Branching on symmetry in a 2-RDM bound: 6 electrons in 5 orbitals of formaldoxime with its C–N–O angle at 95°

Formaldoxime (CH₃NO, SMILES C=NO), with its C–N–O angle set to 95°. Bond lengths in Å: C–N 1.26; N–O 1.39. We keep 6 electrons in 5 localized RHF/cc-pVDZ orbitals, and freeze the other 18. Filled in the mean field: 1 = σ(N–O), 2 = sp(N), 3 = π(C–N). Empty: 4 = π*(C–N), 5 = σ*(N–O).

H = Σ h_pq E_pq + ½ Σ (pq|rs)(E_pq E_rs − δ_qr E_ps), where E_pq = a_p†a_q + b_p†b_q, and a and b annihilate up and down electrons. Our bounds are for this finite model, defined by these rounded integrals, with h_pq = h_qp, (pq|rs) = (qp|rs) = (rs|pq) and all others zero. All energies are in millihartree.
h11 = −3474, h22 = −3273, h33 = −2747, h44 = −2369, h55 = −2666, h12 = −180, h15 = −388, h25 = −67, h34 = 557
(11|11) = 790, (11|22) = 481, (11|33) = 425, (11|44) = 417, (11|55) = 710, (22|22) = 777, (22|33) = 484, (22|44) = 482, (22|55) = 552, (33|33) = 516, (33|44) = 508, (33|55) = 454, (44|44) = 533, (44|55) = 449, (55|55) = 712
(12|12) = 24, (13|13) = 14, (14|14) = 11, (15|15) = 200, (23|23) = 41, (24|24) = 50, (25|25) = 52, (34|34) = 154, (35|35) = 16, (45|45) = 18
(11|12) = 28, (11|15) = −47, (11|25) = 59, (11|34) = −108, (22|12) = 19, (22|15) = 146, (22|25) = −11, (22|34) = −173, (33|12) = 3, (33|15) = 94, (33|25) = −7, (33|34) = −49, (44|12) = 6, (44|15) = 90, (44|25) = −1, (44|34) = −21, (55|12) = 20, (55|15) = 12, (55|25) = 37, (55|34) = −133
(12|15) = 19, (12|25) = 31, (12|34) = −14, (13|14) = −11, (13|23) = 8, (13|24) = −10, (13|35) = 13, (13|45) = −14, (14|23) = −9, (14|24) = 11, (14|35) = −12, (14|45) = 13, (15|25) = −9, (15|34) = −57, (23|24) = −43, (23|35) = 8, (23|45) = −10, (24|35) = −10, (24|45) = 12, (25|34) = −8, (35|45) = −16

We want a narrow window on the energy E of the lowest singlet. Does symmetry help more than further positivity conditions? The variational 2-RDM (two-electron reduced density matrix) lower bound, or bootstrap, is a semidefinite program. Its unknowns are the one- and two-body moments (expectation values), and it minimizes ⟨H⟩ under conditions that the true state meets. The moments that it finds, the minimizer, need not be those of any state. They can be taken real, and averaged over spin rotations and the changes of orbitals' signs that leave H unchanged. We start with the sum rules ⟨N⟩ = 6, ⟨E_pq N⟩ = 6⟨E_pq⟩ and ⟨S²⟩ = 0, and with ⟨O†O⟩ ≥ 0 for every O that removes two electrons (the P condition), adds two (Q) or moves one (G). Our plan from the start is to branch on a symmetry. In the first step we compare that with some cheap conditions, and then we set a target for the gap. At each later step we try further conditions, going on to larger ones, up to a limit, if none gains much. We shortlist them by their results, and from that list keep the cheapest that meets the target, or else the cheapest that gains at least nine tenths as much as the best.

For orbital 1, say, α1 = a1†a1, β1 = b1†b1, α1′ = 1 − α1, n1 = E11, m1 = 2 − n1, S1 is its spin, and z1, s1 and d1 project on zero, single and double occupation. A configuration lists the number of electrons in each orbital. The upper bound comes from a trial state, here the lowest singlet eigenvector, at −11563.828. Its main configurations, with their weights rounded down, are 22200 94.5%, 22020 3.6%, 02202 1.0%, 12111 0.25%, 20220 0.10%, 20202 0.09%. Numbers are computed in floating point unless they are called proved. Proved bounds are rounded outwards. Unproved energies and gains can be off by 1 in their last digit, as we round them so that they add up. Working uses the printed numbers, an expectation value given without working uses the unrounded moments, and a 0 may be a small number rounded.

Step 1. P, Q and G give −11566.538, which leaves a gap of 2.710. We show a few of the moments, rounded, in units of 10⁻⁴. We mostly pick ones that differ a lot from the trial state's, or that a test below depends on.
moment | meaning | trial state | minimizer
m1m3 | holes in σ(N–O) times holes in π(C–N) | 47 | 117
m1n4 | holes in σ(N–O) times electrons in π*(C–N) | 49 | 136
m1n5 | holes in σ(N–O) times electrons in σ*(N–O) | 477 | 531
n4n5 | electrons in π*(C–N) times electrons in σ*(N–O) | 53 | 168
E21² | a pair from σ(N–O) to sp(N) | 67 | 86
E51² | a pair from σ(N–O) to σ*(N–O) | −2079 | −2149
E41E53 | electrons from σ(N–O) to π*(C–N) and from π(C–N) to σ*(N–O) | −13 | 418
Against the trial state, the minimizer changes the terms of H that move no electrons by +3.63. Among the others, it saves most on moving two electrons from σ(N–O) and π(C–N) to π*(C–N) and σ*(N–O) (−1.95), then a pair from σ(N–O) to σ*(N–O) (−1.40), then a pair from sp(N) to σ*(N–O) (−1.03).
With K = n4 + n5 electrons excited, ⟨K(K − 1)⟩/⟨K⟩ would be 1 for double excitations alone. It is 1.04 in the trial state and 1.24 in the minimizer, whose excitations come in larger bunches.

To find the numbered tests, we scan thousands of simple inequalities at the minimizer, and pick a few that it breaks, favouring short ones with a large estimated gain. For contrast, we sometimes add one that it meets.

Erdahl's T1 condition is ⟨O†O + OO†⟩ ≥ 0 for any sum O of products of three annihilators. The three-body terms cancel.
(1) This tests the amplitude for moving a pair from σ(N–O) to sp(N) with the T1 operators u = a1b1a5 and v = a2b2a5, writing (u,v) for ⟨u†v + vu†⟩.
(u,u) = ⟨α1β1α5 + α1′β1′α5′⟩ = ⟨α5 + α1′β1′ − α1′α5 − β1′α5⟩ = 149 + 118 − 136 − 129 = 2
(v,v) = ⟨α2β2α5 + α2′β2′α5′⟩ = ⟨α5 + α2′β2′ − α2′α5 − β2′α5⟩ = 149 + 35 − 23 − 24 = 137
(u,v) = ⟨a2†b2†b1a1⟩ = 43
For O = 4u − v, (O,O) = 16(2) + 137 − 8(43) = −175, which is impossible. The trial state gives 59.

T2 is like T1, but for products of a creator followed by two annihilators. T2′ extends T2 by letting each of its two squares add its own single annihilators, on any of the same orbitals, to O. Braces limit O to some orbitals. Three sets in braces give the orbitals for each of O's three factors. We can ask that a few orbitals have a positive reduced density matrix, with only the electron numbers and spins that the other orbitals can complete. Its higher moments are new unknowns, shared with any other condition on those orbitals.
A condition's cost is its number of Lagrange multipliers: one for an equation or inequality, and r(r + 1)/2 for each spin block with r rows, which makes 1000 for P, Q and G. Its least eigenvalue is that of its matrix at the current minimizer, in the moments' units, with a row for each distinct product of operators. Its gain is the rise in the bound when we add it and solve again. A density matrix has a row for each allowed state. Higher moments are chosen to make the least eigenvalue as large as possible, even where kept conditions share them.
To search for good orbitals for a type of condition, we estimate the gains of many choices, solve with up to three of the most promising, and list the best. Other candidates may just take the orbitals of a numbered test. In all we solve with 14 conditions, and list 6.
condition | cost | least eigenvalue | gain
T1 on {5}{1,2}{1,2} | 11 | −11 | 0.383
(1) for every choice of orbitals | 60 | – | 0.349
T2′ on {1,2} | 81 | −4.6 | 0.027
density matrix of {1,2,5} | 91 | −1.7 | 0.939
T2 on {1,3,4,5}†{5}{1,3} | 172 | −14 | 0.602
T1 on {1,3}{1,4,5}{3,4,5} | 181 | −23 | 0.342

Now consider symmetry. Every term of H changes the number of electrons in {3,4} by an even amount, so an eigenstate can be taken to have a definite parity there, which is that of the number of singly occupied orbitals.
{3,4} is even in the trial state, which requires −s3 + s4 = 0. The minimizer has ⟨−s3 + s4⟩ = −38 + 35 = −3, which shows that it mixes in the other parity.

We can add the density matrix of such a set with both parities, or branch: solve once with only its even states and once with only its odd ones, and take the lower of the two bounds.
orbitals | both parities | even | odd | gain
{3,4} | −11566.538 | −11566.189 | −11187.522 | 0.349
As planned, we branch on {3,4}, which gains less than the best of the conditions above, even though we put a low cap on their cost. Adding all of T1 instead would gain 1.935 at a cost of 875. The odd branch is already above the trial state, so only the even one needs more work, and its gap is 2.361. We set a target of 0.3. From now on, a density matrix keeps only the states that can occur in that branch.

Step 2.
moment | meaning | trial state | minimizer
d5 | σ*(N–O) doubly occupied | 126 | 136
m1n4 | holes in σ(N–O) times electrons in π*(C–N) | 49 | 133
n4n5 | electrons in π*(C–N) times electrons in σ*(N–O) | 53 | 151
E31E54 | electrons from σ(N–O) to π(C–N) and from π*(C–N) to σ*(N–O) | 250 | 395
E41E53 | electrons from σ(N–O) to π*(C–N) and from π(C–N) to σ*(N–O) | −13 | 334
⟨K(K − 1)⟩/⟨K⟩ is 1.22, against 1.04 in the trial state.

(2) This tests the amplitude for moving two electrons from σ(N–O) and π*(C–N) to π(C–N) and σ*(N–O) with the T2 operators u = b5†a1a5, v = b4†a3a5 and w = b5†a3a4.
(u,u) = ⟨α1α5β5′ + α1′α5′β5⟩ = ⟨α5 − α1′α5 + α1′β5 − α5β5⟩ = 146 − 136 + 127 − 136 = 1
(v,v) = ⟨α3β4′α5 + α3′β4α5′⟩ = ⟨α5 + α3′β4 − α3′α5 − β4α5⟩ = 146 + 391 − 27 − 42 = 468
(w,w) = ⟨α3α4β5′ + α3′α4′β5⟩ = ⟨α4 − α3′α4 + α3′β5 − α4β5⟩ = 424 − 401 + 34 − 42 = 15
(u,v) = ⟨−a3†b5†b4a1⟩ = −83
(u,w) = ⟨a1†a5†a4a3⟩ = 0
(v,w) = ⟨−a5†b5†b4a4⟩ = −41
For O = 5u + v + w, (O,O) = 25(1) + 468 + 15 + 10(−83) + 10(0) + 2(−41) = −404, which is impossible. The trial state gives 207. Mixing in 404/611 ≈ 66% of the trial state would repair it, so alone it can close at most that much of the gap.

(3) The spin of π(C–N) can couple to σ*(N–O) only while that holds one electron, and S3·S5 is −¾ in a singlet and ¼ in a triplet. So S3·S5 ≤ ¼ s5.
⟨¼ s5 − S3·S5⟩ = ¼(20) − 10 = −5, which is impossible. The trial state gives 2.4. So alone it can close at most 5/7.4 ≈ 68% of the gap.

(4) X = m1 + n4 − m3 − n5 takes integer values, so X² ≥ X.
⟨X⟩ = ⟨m1 + n4 − m3 − n5⟩ = 272 + 849 − 808 − 293 = 20
⟨X²⟩ = ⟨m1 + m3 + n4 + n5 + 2 z1 + 2 z3 + 2 d4 + 2 d5 − 2 m1m3 + 2 m1n4 − 2 m1n5 − 2 m3n4 + 2 m3n5 − 2 n4n5⟩ = 272 + 808 + 849 + 293 + 2(117) + 2(388) + 2(408) + 2(136) − 2(113) + 2(133) − 2(525) − 2(1584) + 2(122) − 2(151) = 84
⟨½X(X − 1)⟩ = ½(84) − ½(20) = 32, so it holds. The trial state gives 56.

Doublet or quartet limits O to that spin.
We solve with 16 conditions, and list 9.
condition | cost | least eigenvalue | gain
(3) alone | 1 | – | 0.025
(2) alone | 1 | – | 0.351
(4) for every choice of orbitals | 30 | – | 0.000
doublet T2 on {3,4}†{1,5}{1,5} | 36 | −22 | 0.373
T1 on {1,2,5} | 37 | −9.3 | 0.391
quartet T2 on {1,2,3}†{3,5}{4,5} | 45 | −8.9 | 0.213
density matrix of {1,2,5} | 49 | −4.8 | 0.714
T2 on {3,4}†{1,5}{3,4} | 172 | −36 | 0.437
T1 on {1,3}{1,4,5}{3,4,5} | 181 | −23 | 0.324
We keep the density matrix of {1,2,5}, and the gap falls to 1.647.

Step 3.
moment | meaning | trial state | minimizer
d5 | σ*(N–O) doubly occupied | 126 | 138
m1n4 | holes in σ(N–O) times electrons in π*(C–N) | 49 | 153
n4n5 | electrons in π*(C–N) times electrons in σ*(N–O) | 53 | 170
E31E54 | electrons from σ(N–O) to π(C–N) and from π*(C–N) to σ*(N–O) | 250 | 360
E41E53 | electrons from σ(N–O) to π*(C–N) and from π(C–N) to σ*(N–O) | −13 | 224
⟨K(K − 1)⟩/⟨K⟩ is 1.27, against 1.04 in the trial state.

(5) This tests the amplitude for moving two electrons from σ(N–O) and π*(C–N) to π(C–N) and σ*(N–O) with the T2 operators u = b5†a1a5 and v = b4†a3a5.
(u,u) = ⟨α1α5β5′ + α1′α5′β5⟩ = ⟨α5 − α1′α5 + α1′β5 − α5β5⟩ = 147 − 134 + 125 − 138 = 0
(v,v) = ⟨α3β4′α5 + α3′β4α5′⟩ = ⟨α5 + α3′β4 − α3′α5 − β4α5⟩ = 147 + 389 − 30 − 45 = 461
(u,v) = ⟨−a3†b5†b4a1⟩ = −72
For O = 10u + v, (O,O) = 100(0) + 461 + 20(−72) = −979, which is impossible. The trial state gives 259.

(6) Let T = S1 + S2 + S5, the spin of σ(N–O), sp(N) and σ*(N–O), and X = s1 − s2 − s5. If just 1 is singly occupied, X = 1 and a spin is left over, so T² ≥ ¾. Otherwise X ≤ 0. So T² ≥ ¾X.
⟨T² − ¾X⟩ = ⟨(3/2) s2 + (3/2) s5 + 2 S1·S2 + 2 S1·S5 + 2 S2·S5⟩ = (3/2)(6) + (3/2)(19) + 2(−3) + 2(−14) + 2(0) = 3.5, so it holds. The trial state gives 23.9.

We solve with 13 conditions, and list 8.
condition | cost | least eigenvalue | gain
T1 on {2,3,4} | 37 | −1.6 | 0.044
T2 on {4,5}†{5}{1,3} | 46 | −11 | 0.402
T2 on {3,4}†{4}{1,5} | 46 | −31 | 0.436
(5) for every choice of orbitals | 120 | – | 0.408
density matrices of {1,2,4} and {1,3,5} | 154 | −1.3 | 0.399
quartet T2 on {3,4,5}†{1,4,5}{3,4,5} | 171 | −26 | 0.770
T2 on {3,4}†{1,5}{3,4} | 172 | −37 | 0.687
T1 on {4,5}{1,3,4}{1,3,5} | 181 | −19 | 0.342
The last addition has raised the gain of T2 on {3,4}†{1,5}{3,4} from 0.437 to 0.687. We keep quartet T2 on {3,4,5}†{1,4,5}{3,4,5}, and the gap falls to 0.877.

Step 4. The unit is now 10⁻⁵.
moment | meaning | trial state | minimizer
z1 | σ(N–O) empty | 1101 | 1135
m1m2 | holes in σ(N–O) times holes in sp(N) | 65 | 293
n4n5 | electrons in π*(C–N) times electrons in σ*(N–O) | 531 | 888
E51² | a pair from σ(N–O) to σ*(N–O) | −20793 | −21071
E52m3 | an electron from sp(N) to σ*(N–O), times holes in π(C–N) | −47 | −470
Against the trial state, the minimizer changes the terms of H that move no electrons by +1.38. Among the others, it saves most on moving a pair from σ(N–O) to σ*(N–O) (−0.56), then two electrons from σ(N–O) and π(C–N) to π*(C–N) and σ*(N–O) (−0.54), then a pair from sp(N) to σ*(N–O) (−0.31).

(7) This tests the amplitude for moving two electrons from σ(N–O) and π*(C–N) to π(C–N) and σ*(N–O) with the T2 operators u = b1†a1a5, v = b2†a1a5, w = b3†a1a3 and x = b3†a1a4.
(u,u) = ⟨α1β1′α5 + α1′β1α5′⟩ = ⟨α1′ − α1′β1′ − α1′α5 + β1′α5⟩ = 59
(v,v) = ⟨α1β2′α5 + α1′β2α5′⟩ = ⟨α1′ − α1′β2′ − α1′α5 + β2′α5⟩ = 148
(w,w) = ⟨α1α3β3′ + α1′α3′β3⟩ = ⟨β3′ + α1′α3′ − α1′β3′ − α3′β3′⟩ = 98
(x,x) = ⟨α1β3′α4 + α1′β3α4′⟩ = ⟨α1′ − α1′β3′ − α1′α4 + β3′α4⟩ = 4795
(u,v) = ⟨b2†b1α1′ − b2†b1α5⟩ = −44
(u,w) = ⟨−a5†b3†b1a3⟩ = 38
(u,x) = ⟨−a5†b3†b1a4⟩ = −451
(v,w) = ⟨−a5†b3†b2a3⟩ = −45
(v,x) = ⟨−a5†b3†b2a4⟩ = −300
(w,x) = ⟨−a4†a3α1′ + a4†a3β3′⟩ = −374
For O = 6u + 4v + 2w + x, (O,O) = 36(59) + 16(148) + 4(98) + 4795 + 48(−44) + 24(38) + 12(−451) + 16(−45) + 8(−300) + 4(−374) = −1549, which is impossible. The trial state gives 888. So alone it can close at most 1549/2437 ≈ 64% of the gap.

A triangle inequality says that the probabilities of an occupation pattern on three spin orbitals and of its opposite have a nonnegative sum.
We solve with 22 conditions, and list 12. From a long list like this one we also drop some at random, but never the best of all.
condition | cost | least eigenvalue | gain
(7) alone | 1 | – | 0.069
(7) with any coefficients | 10 | −28 | 0.108
T1 on {2,3,4} | 37 | −1.1 | 0.000
T1 on {4}{3,4}{1,2,5} | 51 | −67 | 0.033
doublet T2 on {3,4}†{4}{1,2,5} | 78 | −92 | 0.063
density matrix of {1,2,3,5} | 151 | −15 | 0.443
density matrices of {1,2,3} and {2,3,5} | 154 | −8.8 | 0.182
quartet T2 on {1,2,3}†{2,4,5}{3,4,5} | 171 | −30 | 0.124
T2 on {3,4}†{1,5}{3,4} | 172 | −2.2 | 0.000
T1 on {2,3,4,5} | 220 | −47 | 0.032
density matrices of {1,2,3}, {1,2,4} and {2,3,5} | 231 | −8.8 | 0.188
all triangle inequalities | 240 | 13 | 0.000
The last addition has cut the gain of T1 on {2,3,4} from 0.044 to 0.000. We keep the density matrix of {1,2,3,5}, and the gap falls to 0.434.

Step 5.
moment | meaning | trial state | minimizer
m2 | holes in sp(N) | 507 | 548
n5 | electrons in σ*(N–O) | 2812 | 2888
z1 | σ(N–O) empty | 1101 | 1121
E31E54 | electrons from σ(N–O) to π(C–N) and from π*(C–N) to σ*(N–O) | 2496 | 2683
E51E43 | electrons from σ(N–O) to σ*(N–O) and from π(C–N) to π*(C–N) | 8784 | 9127

(8) This tests the amplitude for moving two electrons from σ(N–O) and π*(C–N) to π(C–N) and σ*(N–O) with the T2 operators u = b1†a1a5, v = b2†a1a5, w = b1†a2a5 and x = b3†a1a4.
(u,u) = ⟨α1β1′α5 + α1′β1α5′⟩ = ⟨α1′ − α1′β1′ − α1′α5 + β1′α5⟩ = 67
(v,v) = ⟨α1β2′α5 + α1′β2α5′⟩ = ⟨α1′ − α1′β2′ − α1′α5 + β2′α5⟩ = 136
(w,w) = ⟨β1′α2α5 + β1α2′α5′⟩ = ⟨α2′ − β1′α2′ + β1′α5 − α2′α5⟩ = 1261
(x,x) = ⟨α1β3′α4 + α1′β3α4′⟩ = ⟨α1′ − α1′β3′ − α1′α4 + β3′α4⟩ = 4831
(u,v) = ⟨b2†b1α1′ − b2†b1α5⟩ = −37
(u,w) = ⟨−a2†a1 + a2†a1β1′ + a2†a1α5⟩ = 200
(u,x) = ⟨−a5†b3†b1a4⟩ = −449
(v,w) = ⟨−a2†b2†b1a1⟩ = −349
(v,x) = ⟨−a5†b3†b2a4⟩ = −247
(w,x) = 0
For O = 20u + 3v − 2w + 2x, (O,O) = 400(67) + 9(136) + 4(1261) + 4(4831) + 120(−37) − 80(200) + 80(−449) − 12(−349) + 12(−247) − 8(0) = −2744, which is impossible. The trial state gives 1837.

We solve with 9 conditions, and list 7.
condition | cost | least eigenvalue | gain
(8) with any coefficients | 10 | −6.7 | 0.029
doublet T2 on {1,5}†{1,2}{3,4} | 136 | −34 | 0.028
T1 on {2,3,4,5} | 220 | −5.8 | 0.003
density matrices of {1,2,3}, {1,2,4} and {2,3,5} | 231 | 0.09 | 0.000
T2 on {1,2,3}†{1,2}{4,5} | 378 | −7.0 | 0.033
quartet T2 on {1,2,3,4,5}†{1,4,5}{3,4,5} | 465 | −50 | 0.187
T1 on {1,5}{1,3,4,5}{2,3,4,5} | 510 | −42 | 0.097
We keep quartet T2 on {1,2,3,4,5}†{1,4,5}{3,4,5}, and the gap falls to 0.247.

That meets the target. Without branching, the same additions and the density matrix of {3,4} with both parities would leave 0.268. For comparison, the even branch would leave 0.729 with all of T1 at a cost of 875, or 0.034 with all of T2′ at a cost of 10455.

For the conditions that we kept, the Lagrange multipliers write H as a constant plus terms with nonnegative expectation values (a sum-of-squares certificate, too long to print). Rounding them and the trial state, checking in exact arithmetic and rounding the result outwards proves that the odd branch is at least −11187.523, and that −11564.076 ≤ E ≤ −11563.828.
Evaluating the certificate in the trial state shows where the remaining gap is, rounded so as to add up: 0.005 in P, 0.048 in Q, 0.099 in G, 0.003 in the density matrix of {1,2,5}, 0.028 in the density matrix of {1,2,3,5} and 0.064 in quartet T2 on {1,2,3,4,5}†{1,4,5}{3,4,5}. The other conditions have under 0.001 each.